Zero-range trimers of one atom each of ¹³³Cs, ²³Na and ⁷Li

One atom each of ¹³³Cs, ²³Na and ⁷Li are at rest in the continuum, with orbital angular momentum L = 0. Units are such that ħ²/2m = 1/19, 7/23 and 1. The ¹³³Cs–⁷Li and ²³Na–⁷Li pairs alone have zero-range s-wave forces, which act only while the third particle's wave number q is below Λ = 1. The scattering length is a₁ = −20, −100, −3000, ∞, 1000, 200 or 40 for the first, with a₂ = 30. Enclose the trimers' energies E = −B.

Bounds and ranges are rounded outwards (lower ends down, upper ends up), with λ and each entry of Schur's maximum rounded up. Percentage excesses come from the printed bounds.

Counting levels. Below the dimer threshold, the number of levels under −B equals the number of eigenvalues above 1 of the Skorniakov–Ter-Martirosian kernel K(q, q′) on 0 < q < Λ (Birman–Schwinger). With k = ħ²/2m, a pair ij and its spectator l have kinetic energy κp² + νq², where κ = kᵢ + kⱼ and ν = kₗ + kᵢkⱼ/κ, and d(q) is the pair's inverse scattering amplitude. Passing a particle k from a pair κ to a pair κ′ contributes w/(π sin φ) times the Legendre function Q₀(z) = artanh(1/z), where sin φ = k/√(κκ′) and w counts the exchanges:
¹³³Cs–⁷Li has κ = 20/19 and ν ≈ 0.3543, so d₁(q) = √(0.3366q² + (19/20)B) − 1/a₁;
²³Na–⁷Li has κ = 30/23 and ν ≈ 0.2860, so d₂(q) = √(0.2192q² + (23/30)B) − 1/a₂;
w = 1 and sin φ ≈ 0.8534 give K₁₂ ≈ 0.3730 Q₀[((30/23)q² + (20/19)q′² + B)/(2qq′)]/√(d₁(q) d₂(q′)).
K is symmetric, and its other blocks vanish. These decimals are rounded, and everything is calculated from the unrounded κ, ν and sin φ.

Scale invariance. At B = 1/a = 0 and without the cut-off, each block multiplies q^(is − 1/2) by 2w sinh(φs)/[s sin 2φ cosh(πs/2)], with q measured in units of √κ. At s = 0 these form the matrix [0, 2.2987; 2.2987, 0], whose top eigenvalue is at most λ = 2.299. It falls to 1 at s₀ ∈ [1.07246, 1.07247], so when every a is infinite there is an Efimov tower, with energy ratios tending to exp(2π/s₀) ≈ 350. Since Q₀ is positive and falls as B grows, Schur's test rules out levels below −B if d(q) ≥ λq√(ν/κ) for all q < Λ. Take a₁ = −100, where the threshold is at B ≈ 0.001449. The worst q is Λ, so B ≤ max of κ(λΛ√(ν/κ) + 1/a)² − νΛ², that is of 1.50 and 1.33.

Sharper tests. A trace of K² or K⁴ below 1 also excludes levels. For two-sided bounds, K is interpolated at n Gauss points on each of about 7 panels (more at shallower depths). Analyticity bounds the error in the Hilbert–Schmidt norm by a δ ∝ 3⁻ⁿ, and no eigenvalue moves by more. For the lowest level:
test | B ≥ | B ≤ | its excess over the best lower bound | time
Schur's test | – | 1.50 | 6601% | <0.01 s
tr K² < 1 | – | 0.0690 | 208% | 0.06 s
tr K⁴ < 1 | – | 0.0407 | 82% | 0.04 s
n = 7, δ ≈ 0.15 | 0.0051 | 0.047 | 110% | 0.1 s
n = 10, δ ≈ 0.0056 | 0.0217 | 0.0231 | 3.2% | 0.09 s
n = 14, δ ≈ 6.9×10⁻⁵ | 0.022377 | 0.022393 | 0.035% | 0.1 s
n = 19, δ ≈ 2.8×10⁻⁷ | 0.02238517 | 0.02238529 | 0.00054% | 0.2 s
At that level K's largest eigenvalues in size are about 1.000, −1.000, −0.249, 0.249 and 0.073; all but the 1 are slack in the traces. As the depth below threshold shrinks, the three highest eigenvalues rise (uncertified; the trace runs over all, unrounded):
depth | first | second | third | tr K²
2 | 0.0573 | 0.00085 | 1.9×10⁻⁵ | 0.006579
0.2 | 0.4128 | 0.0444 | 0.00651 | 0.3448
0.02 | 1.011 | 0.2547 | 0.0751 | 2.188
0.002 | 1.483 | 0.5555 | 0.2142 | 5.129
0.0002 | 1.768 | 0.7738 | 0.3253 | 7.719
2×10⁻⁶ | 1.946 | 0.8991 | 0.3862 | 9.571
2×10⁻⁸ | 1.967 | 0.9128 | 0.3926 | 9.799

The spectrum, with n = 19 (14 for the last column) and up to five levels. Depths are measured from the threshold.
a₁ | threshold B | depths of the levels | any other is shallower than
−20 | 0.001449 | [0.01559, 0.01560] | 1×10⁻⁷
−100 | 0.001449 | [0.02093, 0.02094] | 1×10⁻⁷
−3000 | 0.001449 | [0.02239, 0.02240] | 1×10⁻⁷
∞ | 0.001449 | [0.02244, 0.02245] | 1×10⁻⁷
1000 | 0.001449 | [0.02260, 0.02261] | 1×10⁻⁷
200 | 0.001449 | [0.02322, 0.02323] | 1×10⁻⁷
40 | 0.001449 | [0.02654, 0.02655]; [0.0001520, 0.0001521] | 1×10⁻⁷